Two-dimensional H₂⁺ at a bond length of 0.6, odd in z: finding a lower bound with a short, complete proof

An electron moves in the xz plane around two fixed nuclei on the z axis: A, of charge 1, at z = −0.3, and B, of charge 1, at z = 0.3. Its distances are a from A and b from B. E is the lowest level that is odd in z. In atomic units, without the constant Coulomb energy between A and B,
  H = −∇²/2 + V, with V = −1/a − 1/b.
A large variational calculation gives E ≈ −1.41860 (computed), and the continuum for this symmetry starts at 0. The task is to prove a lower bound without a basis set.

The configurations are |a − b| ≤ 0.6 ≤ a + b. Let c = (a² + b² − 0.36)/(2ab), the cosine of the angle between the directions to A and B. Also z = (a² − b²)/1.2. The lowest state is unique and has no nodes beyond those that its symmetry forces, so it is χ times a function of a and b that is symmetric in a and b, where χ = z. As ∇²χ = 0, ∇²(χf) = χΔf, where Δf = ∇²f + 2∇χ·∇f/χ. Then
  |∇a|² = 1, |∇b|² = 1, ∇a·∇b = c, Δa = 3/(5az) + 3/a, Δb = 3/b − 3/(5bz).

The local energy of φ = χ exp(−S) is
  W = Hφ/φ = V + ΔS/2 − |∇S|²/2.
For any state ψ of this form, integration by parts gives ⟨ψ|H − W|ψ⟩ = ∫|∇ψ − ψ∇φ/φ|²/2 ≥ 0, so E ≥ inf W (Barta's inequality). Here S must be finite inside the region. It may have cusps, but no kink across a line, which would add a delta function to W. To be checked by hand, the proof must be short, so allow at most 25 terms in the numerator of W minus a constant, as one fraction in a and b. Limits are for ε → 0⁺. Proved bounds are rounded outwards.

A beam search adds simple terms to S one at a time, within that limit, with constants sized from the variational calculation. At each step it keeps up to three forms of S, judged by their gap to the computed E and the length of the numerator, and in all it tries only a few. The steps below retrace the start of the winning form, and show in hindsight that all but the last fall short of the final bound. Each new term is compared with others that are picked afterwards, from those that do clearly worse, or from the best few of those that are too long for the search.

Start with S = α(a + b), for which
  W = 3α/(10az) − 3α/(10bz) + (3α − 2)/(2a) + (3α − 2)/(2b) − α² − α²c.
A search over simple configurations finds a few that bound inf W from above.
  At a = 0.6 + ε, b = ε (at B), εW tends to C₁ = α/2 − 1, which must not be negative.
  At a = 1/ε + 0.6, b = 1/ε (far away, on the axis, on the side of B), W tends to W₁ = −2α².
So inf W ≤ W₁ + 12C₁ = −2α² + 6α − 12 = −15/2 − (2α − 3)²/2. Whatever the coefficients, that is at most −7.5.

Some candidates for a term βf, with all the coefficients optimized (computed):
  f | terms in the numerator | best β | inf W
  ln(a + b) | 15 | 0.74 | −1.6
  a/(2 + a) + b/(2 + b) | 58 | 2.0 | −2.6
  ab | 19 | no gain (meaning under about 1% of what is left to gain)
  ab/(a + b) | 22 | 0.62 | −4.7
The winning form has f = ln(a + b), for which Δf = 3/(5az(a + b)) − 3/(5bz(a + b)) + 3/(a(a + b)) + 3/(b(a + b)) − 2(1 + c)/(a + b)², so that S = α(a + b) + β ln(a + b).
The winning form has one more term, ab/(a + b), which raises inf W to about −1.53 (computed). But no short proof is found beyond this step, so stop here.
This step's optimum has α ≈ 0.763 and β ≈ 0.742. To leave room to round the coefficients, aim for E ≥ −1.67. The best bound proved along the way is E ≥ −1.57, with S = 17(a + b)/24 + 2 ln(a + b)/3 + 5ab/(24(a + b)), but its proof is not short enough to check by hand.

Round the coefficients to fractions one at a time, optimizing the rest again. Repeat with larger denominators, and keep the shortest proof found. With S = 3(a + b)/4 + 3 ln(a + b)/4,
  ∂S/∂a = 3/4 + 3/(4(a + b)) = 3(1 + a + b)/(4(a + b))
  ∂S/∂b = 3/4 + 3/(4(a + b)) = 3(1 + a + b)/(4(a + b))
  ΔS = 9/(20az) − 9/(20bz) + 9/(4a) + 9/(4b) + 9/(20az(a + b)) − 9/(20bz(a + b)) + 9/(4a(a + b)) + 9/(4b(a + b)) − 3(1 + c)/(2(a + b)²)
Multiply W + 1.67 by D = 800ab(a + b)², which is positive, one part at a time:
  D(V + 1.67) = −800a³ − 2400a²b − 2400ab² − 800b³ + 1336a³b + 2672a²b² + 1336ab³
  DΔS/2 = −108 − 216a − 216b + 600a² + 1200ab + 600b² + 900a³ + 2700a²b + 2700ab² + 900b³
  D|∇S|²/2 = 225ab(1 + a + b)² + 9(1 + a + b)²(−9 + 25a² + 25b²) + 225ab(1 + a + b)²
    = −81 − 162a − 162b + 144a² + 288ab + 144b² + 450a³ + 1350a²b + 1350ab² + 450b³ + 225a⁴ + 900a³b + 1350a²b² + 900ab³ + 225b⁴
  N = D(W + 1.67) = −27 − 54a − 54b + 456a² + 912ab + 456b² − 350a³ − 1050a²b − 1050ab² − 350b³ − 225a⁴ + 436a³b + 1322a²b² + 436ab³ − 225b⁴
Using the symmetry, put a = 3/5 − 3v/10 + w and b = 3v/10 + w, with 0 ≤ v ≤ 1 and w ≥ 0. Then
  N = 86.5728v + 130.176w − 43.2864v² + 577.152vw − 235.2w² − 288.576v²w + 961.92vw² − 707.2w³ − 480.96v²w² + 1744w⁴
Rounding each coefficient down gives N ≥ 2Q, where
  Q = 43v + 65w − 22v² + 285vw − 120w² − 145v²w + 480vw² − 355w³ − 245v²w² + 850w⁴
    = 87w²(1 − 3w)² + 13w(5 − 8w)²/5 + v(1 − v)(22 + 145w + 245w²) + 21v + 140vw + w² + 235vw² + 3w³/5 + 67w⁴
In the final forms, every term is a product of squares and of factors that are nonnegative in the allowed ranges, so W ≥ −1.67 everywhere, and E ≥ −1.67.